Glauber dynamics of the Ising antiferromagnet on the three-leg tube

Every site of the three-leg tube (each site has 2 leg bonds and 2 rung bonds) has a spin + or −. A configuration's weight has a factor 1/3 per leg bond with equal spins and 4/5 per rung bond with equal spins. At rate 1 each site is redrawn given the rest. Bound the generator's least nonzero decay rate Δ, for all large periodic systems whose length is a multiple of 6 cells.

All bounds and ranges are rounded outwards (lower limits down, upper ones up). The percentage width comes from the printed bounds.

Dobrushin's bound. A one-site difference between two coupled copies heals at rate 1. It spreads to a neighbour no faster than its influence, the total variation by which it changes that neighbour's law. So Δ ≥ 1 − Σ influence. Throughout, outside neighbours are treated as independent, even if shared or adjacent, which only adds cases. A site's law, as one neighbour (the partner) changes, with one row for each value of its odds:
other neighbours | odds +:− without the partner | P(+) if the partner is +, − | influence
leg bond:
leg +, rung ++ | 16:75 | 16/241, 16/41 | 3200/9881
leg +, rung +− | 1:3 | 1/10, 1/2 | 2/5
leg +, rung −− | 25:48 | 25/169, 25/41 | 3200/6929
leg −, rung ++ | 48:25 | 16/41, 144/169 | 3200/6929
leg −, rung +− | 3:1 | 1/2, 9/10 | 2/5
leg −, rung −− | 75:16 | 25/41, 225/241 | 3200/9881
rung bond:
leg ++, rung + | 4:45 | 16/241, 1/10 | 81/2410
leg ++, rung − | 5:36 | 1/10, 25/169 | 81/1690
leg +−, rung + | 4:5 | 16/41, 1/2 | 9/82
leg +−, rung − | 5:4 | 1/2, 25/41 | 9/82
leg −−, rung + | 36:5 | 144/169, 9/10 | 81/1690
leg −−, rung − | 45:4 | 9/10, 225/241 | 81/2410
With the largest influences rounded up, 1 − (2·0.4619 + 2·9/82) is about −0.14, so it fails.

Pairs. Minus the generator is a sum H of projectors hₓ = 1 − (conditional average over site x), which commute unless adjacent, so H² ≥ H + Σ{h,h′} over bonds. Also {h,h′} ≥ −c(h + h′), with c the two sites' maximal correlation given the rest. The largest distinct values:
bond | their odds without each other | joint weights | c²
leg | 25:48, 25:48 | [[625,3600], [3600,2304]] | 0.2133
rung | 4:5, 4:5 | [[16,25], [25,25]] | 225²/(41·50·41·50) = 81/6724
So the largest c on each bond equals the largest influence, and this gains nothing on Dobrushin.

Clusters. A semidefinite program shares the products in H² among the bonds and the connected sets of k sites, so that each set's Σb{h,h′} + Σah is ≥ 0 for every boundary. Then Δ ≥ 1 − Σa, summed over the sets that contain a site.
k | shapes | boundary cases | Δ ≥ (each a constant) | Δ ≥ (each a depends on the neighbours) | unknowns in the latter | seconds
2 | 2 | 42 | fails (≈ −0.14) | none | 24 | 0.04
3 | 3 | 259 | 0.0246 | 0.105 | 100 | 0.5
4 | 7 | 1645 | 0.0680 | 0.116 | 273 | 17
Without the positive products of non-neighbours, k = 4 gives 0.106.

Upper bound. Δ ≤ ⟨H²⟩/⟨H⟩ for any test function. Take Σεₓuₓ, with u = 1, −1 on +, − and ε having phases in multiples of π/3 whose differences have mean cosine −1 on leg bonds and −1/2 on rung bonds (averaging over the pattern's symmetric images gives every such bond that mean). With dₓ = hₓuₓ, the ratio is 1 + 2Σ_bonds Re(ε*ε′)⟨dd′⟩/Σ_sites |ε|²⟨d²⟩. Each average lies between its extremes over all boundary conditions of a surrounding patch:
patch | ⟨d²⟩ | ⟨dd′⟩ leg | ⟨dd′⟩ rung | Δ ≤
8 sites (0.02 s) | 0.434 to 0.701 | 0.166 to 0.264 | 0.0266 to 0.0539 | 0.489
10 sites (0.02 s) | 0.479 to 0.651 | 0.177 to 0.254 | 0.0291 to 0.049 | 0.412
14 sites (0.04 s) | 0.524 to 0.615 | 0.203 to 0.237 | 0.034 to 0.0422 | 0.285
20 sites (0.7 s) | 0.56 to 0.591 | 0.218 to 0.23 | 0.0366 to 0.0392 | 0.201
Per cell, the last is 1 + (−6·0.218 − 3·0.0366)/(3·0.591). So 0.116 ≤ Δ ≤ 0.201, a width of 42% of the upper bound.